Free energy of the Ising ferromagnet on the ruby lattice

The infinite ruby lattice has sites A to F in each cell (x,y). The bonds are A–B, A–C, A–D(−1,0), A–E(0,−1), B–C, B–D, B–F(0,−1), C–E, C–F(−1,0), D–E, D–F, E–F and their translates, where a bare letter means cell 0. Each site has a spin + or −, and δᵢⱼ is 1 for equal spins and 0 otherwise. The Boltzmann weight has a factor 2^δᵢⱼ for each bond. Up to a shift of the energy's zero, that is H = −ΣJσᵢσⱼ with βJ = 0.347. Z sums these weights on a box of N sites with free boundaries. Bound p = lim (ln Z)/N, which is −βf per site.

Bounds are rounded outwards (lower ones down, upper ones up). Gaps and percentages come from the printed numbers.

Give the states +, − independent probabilities (9/10, 1/10) on every site. By Gibbs–Bogoliubov, p is at least any state's entropy plus its mean log weight, here 0.3251 + (41/25) ln 2, so p ≥ 1.4618.

Order the sites by y, then x, then letter, and write the weight as a product of one factor W per site, which depends on that site and on a few earlier ones, its shield. Summing over the last site turns its W into a number R(shield), and so on backwards, so each site multiplies Z by between min R and max R. Moving a positive factor from some sites in one W to their translates in another leaves p unchanged, and can make R more even. Each site is numbered 0, and its shield 1, 2, … is the first k of its list, but always includes those before the semicolon, with which it interacts.
A: D(−1,0), E(0,−1); F(−1,0), F(0,−1), E(1,−1), F(1,−1), E(2,−1), E(−1,0), F(2,−1), F(−2,0)
B: A, F(0,−1); F(−1,0), E(1,−1), F(1,−1), E(2,−1), E(−1,0), F(2,−1), F(−2,0), E(3,−1)
C: B, A, F(−1,0); E(1,−1), F(1,−1), E(−1,0), E(2,−1), F(2,−1), F(−2,0), E(−2,0)
D: B; C, E(1,−1), F(1,−1), E(2,−1), F(−1,0), F(2,−1), E(−1,0), E(3,−1), F(−2,0)
E: D, C; F(1,−1), E(1,−1), F(−1,0), E(−1,0), E(2,−1), F(2,−1), F(−2,0), E(−2,0)
F: E, D; F(1,−1), E(1,−1), E(2,−1), F(−1,0), F(2,−1), E(−1,0), E(3,−1), F(−2,0)
Shield states are listed up to reversing all spins.

With nothing moved, only the sites that interact with site 0 matter.
A: W = 2^(δ₀₁ + δ₀₂), so R(++) = 4 + 1 = 5, R(+−) = 2×2 = 4.
B: W = 2^(δ₀₁ + δ₀₂), so R(++) = 4 + 1 = 5, R(+−) = 2×2 = 4.
C: W = 2^(δ₀₁ + δ₀₂ + δ₀₃), so R(+++) = 8 + 1 = 9, R(++−) = R(+−+) = R(+−−) = 4 + 2 = 6.
D: W = 2^δ₀₁, and R = 2 + 1 = 3 always.
E: W = 2^(δ₀₁ + δ₀₂), so R(++) = 4 + 1 = 5, R(+−) = 2×2 = 4.
F: W = 2^(δ₀₁ + δ₀₂), so R(++) = 4 + 1 = 5, R(+−) = 2×2 = 4.
Hence 4 × 4 × 6 × 3 × 4 × 4 ≤ e^(6p) ≤ 5 × 5 × 9 × 3 × 5 × 5, and 1.405 ≤ p ≤ 1.623.

At k = 1, move factors from 1,2 of F to 0,1 of E.
A: W = 2^(δ₀₁ + δ₀₂), so R(++) = 4 + 1 = 5, R(+−) = 2×2 = 4.
B: W = 2^(δ₀₁ + δ₀₂), so R(++) = 4 + 1 = 5, R(+−) = 2×2 = 4.
C: W = 2^(δ₀₁ + δ₀₂ + δ₀₃), so R(+++) = 8 + 1 = 9, R(++−) = R(+−+) = R(+−−) = 4 + 2 = 6.
D: W = 2^δ₀₁, and R = 2 + 1 = 3 always.
E: W = 2^(δ₀₁ + δ₀₂) · (4/3)^δ₀₁, so R(++) = 16/3 + 1 = 19/3, R(+−) = 8/3 + 2 = 14/3.
F: W = 2^(δ₀₁ + δ₀₂) · (3/4)^δ₁₂, so R(++) = 3 + 3/4 = 15/4, R(+−) = 2×2 = 4.
Hence 4 × 4 × 6 × 3 × 14/3 × 15/4 ≤ e^(6p) ≤ 5 × 5 × 9 × 3 × 19/3 × 4, and 1.420 ≤ p ≤ 1.625.

At k = 2, move factors from 1,2 of E to 0,2 of D and 1,2 of F to 0,1 of E.
A: W = 2^(δ₀₁ + δ₀₂), so R(++) = 4 + 1 = 5, R(+−) = 2×2 = 4.
B: W = 2^(δ₀₁ + δ₀₂), so R(++) = 4 + 1 = 5, R(+−) = 2×2 = 4.
C: W = 2^(δ₀₁ + δ₀₂ + δ₀₃), so R(+++) = 8 + 1 = 9, R(++−) = R(+−+) = R(+−−) = 4 + 2 = 6.
D: W = 2^δ₀₁ · (4/3)^δ₀₂, so R(++) = 8/3 + 1 = 11/3, R(+−) = 2 + 4/3 = 10/3.
E: W = 2^(δ₀₁ + δ₀₂) · (3/4)^δ₁₂ · (5/4)^δ₀₁, and R = 15/4 + 3/4 = 9/2 always.
F: W = 2^(δ₀₁ + δ₀₂) · (4/5)^δ₁₂, and R = 16/5 + 4/5 = 4 always.
Hence 4 × 4 × 6 × 10/3 × 9/2 × 4 ≤ e^(6p) ≤ 5 × 5 × 9 × 11/3 × 9/2 × 4, and 1.443 ≤ p ≤ 1.601.

At k = 3, move factors from 1,2 of A to 0,3 of D; 1,3 of A to 2,0 of F; 2,3 of C to 0,3 of A; 1,2 of C to 0,1 of B; 1,3 of C to 0,3 of B; 1,2 of D to 1,0 of C; 1,2 of E to 0,2 of D and 1,2 of F to 0,1 of E.
A: W = 2^(δ₀₁ + δ₀₂) · (4/5)^δ₁₂ · (15/16)^δ₁₃ · (11/9)^δ₀₃, so R(+++) = 11/3 + 3/4 = 53/12, R(++−) = 16/5 + 44/45 = 188/45, R(+−+) = 55/24 + 15/8 = 25/6, R(+−−) = 2 + 22/9 = 40/9.
B: W = 2^(δ₀₁ + δ₀₂) · (5/4)^(δ₀₁ + δ₀₃), so R(+++) = 25/4 + 1 = 29/4, R(++−) = 5 + 5/4 = 25/4, R(+−+) = 25/8 + 2 = 41/8, R(+−−) = 2×5/2 = 5.
C: W = 2^(δ₀₁ + δ₀₂ + δ₀₃) · (9/11)^δ₂₃ · (4/5)^(δ₁₂ + δ₁₃) · (14/13)^δ₀₁, so R(+++) = R(+−−) = 16128/3575 + 144/275 = 720/143, R(++−) = R(+−+) = 224/65 + 8/5 = 328/65.
D: W = 2^δ₀₁ · (5/4)^δ₀₃ · (13/14)^δ₁₂ · (4/3)^δ₀₂, so R(+++) = 65/21 + 13/14 = 169/42, R(++−) = 52/21 + 65/56 = 611/168, R(+−+) = 5/2 + 4/3 = 23/6, R(+−−) = 2 + 5/3 = 11/3.
E: W = 2^(δ₀₁ + δ₀₂) · (3/4)^δ₁₂ · (9/7)^δ₀₁, so R(+++) = R(++−) = 27/7 + 3/4 = 129/28, R(+−+) = R(+−−) = 18/7 + 2 = 32/7.
F: W = 2^(δ₀₁ + δ₀₂) · (16/15)^δ₀₂ · (7/9)^δ₁₂, so R(+++) = R(++−) = 448/135 + 7/9 = 553/135, R(+−+) = R(+−−) = 2 + 32/15 = 62/15.
Hence 25/6 × 5 × 720/143 × 611/168 × 32/7 × 553/135 ≤ e^(6p) ≤ 40/9 × 29/4 × 328/65 × 169/42 × 129/28 × 62/15, and 1.479 ≤ p ≤ 1.572.

Next, arbitrary moved factors are optimized for each side separately, the lower one by a local search. The upper bound is then the Markov entropy decomposition, which replaces the entropy per site by that of a site given its shield. Gaps are relative to Δ = p − 1.3863, the gain over uniformly random states, which is 0.141 at the midpoint of the best bounds.
k | shield states | p ≥ | p ≤ | gap/Δ | time
1 | 13 | 1.488 | 1.604 | 82% | 0.2 s
2 | 14 | 1.492 | 1.588 | 68% | 0.2 s
3 | 24 | 1.502 | 1.562 | 43% | 0.2 s
4 | 48 | 1.517 | 1.537 | 14% | 0.2 s
6 | 192 | 1.5245 | 1.5306 | 4.3% | 0.6 s
8 | 768 | 1.5267 | 1.5286 | 1.3% | 6 s
10 | 3,072 | 1.52720 | 1.52816 | 0.68% | 29 s

The Bethe approximation, 1.5041, lies 16% of Δ below the best lower bound. At k = 6, the upper bound is 1.623 with nothing moved, no better with one-site factors, 1.5310 with pairs, no better with triples and 1.5306 with four-site factors, as with all factors.

The local distribution that attains the k = 10 upper bound has, uncertified, ⟨δᵢⱼ⟩ = 0.730, against 0.820 in the product state. With the weight 2^(δᵢⱼ) changed to w^(δᵢⱼ), w = 40/21 gives p ≤ 1.45810 and w = 21/10 gives p ≤ 1.60055. As p is convex in ln w, with slope 2⟨δᵢⱼ⟩, chords to p ≥ 1.52720 prove 0.708 ≤ ⟨δᵢⱼ⟩ ≤ 0.752, averaged over bonds. For the entropy s = p − 2⟨δᵢⱼ⟩ ln(2) that means 0.484 ≤ s ≤ 0.547, out of ln 2 = 0.693.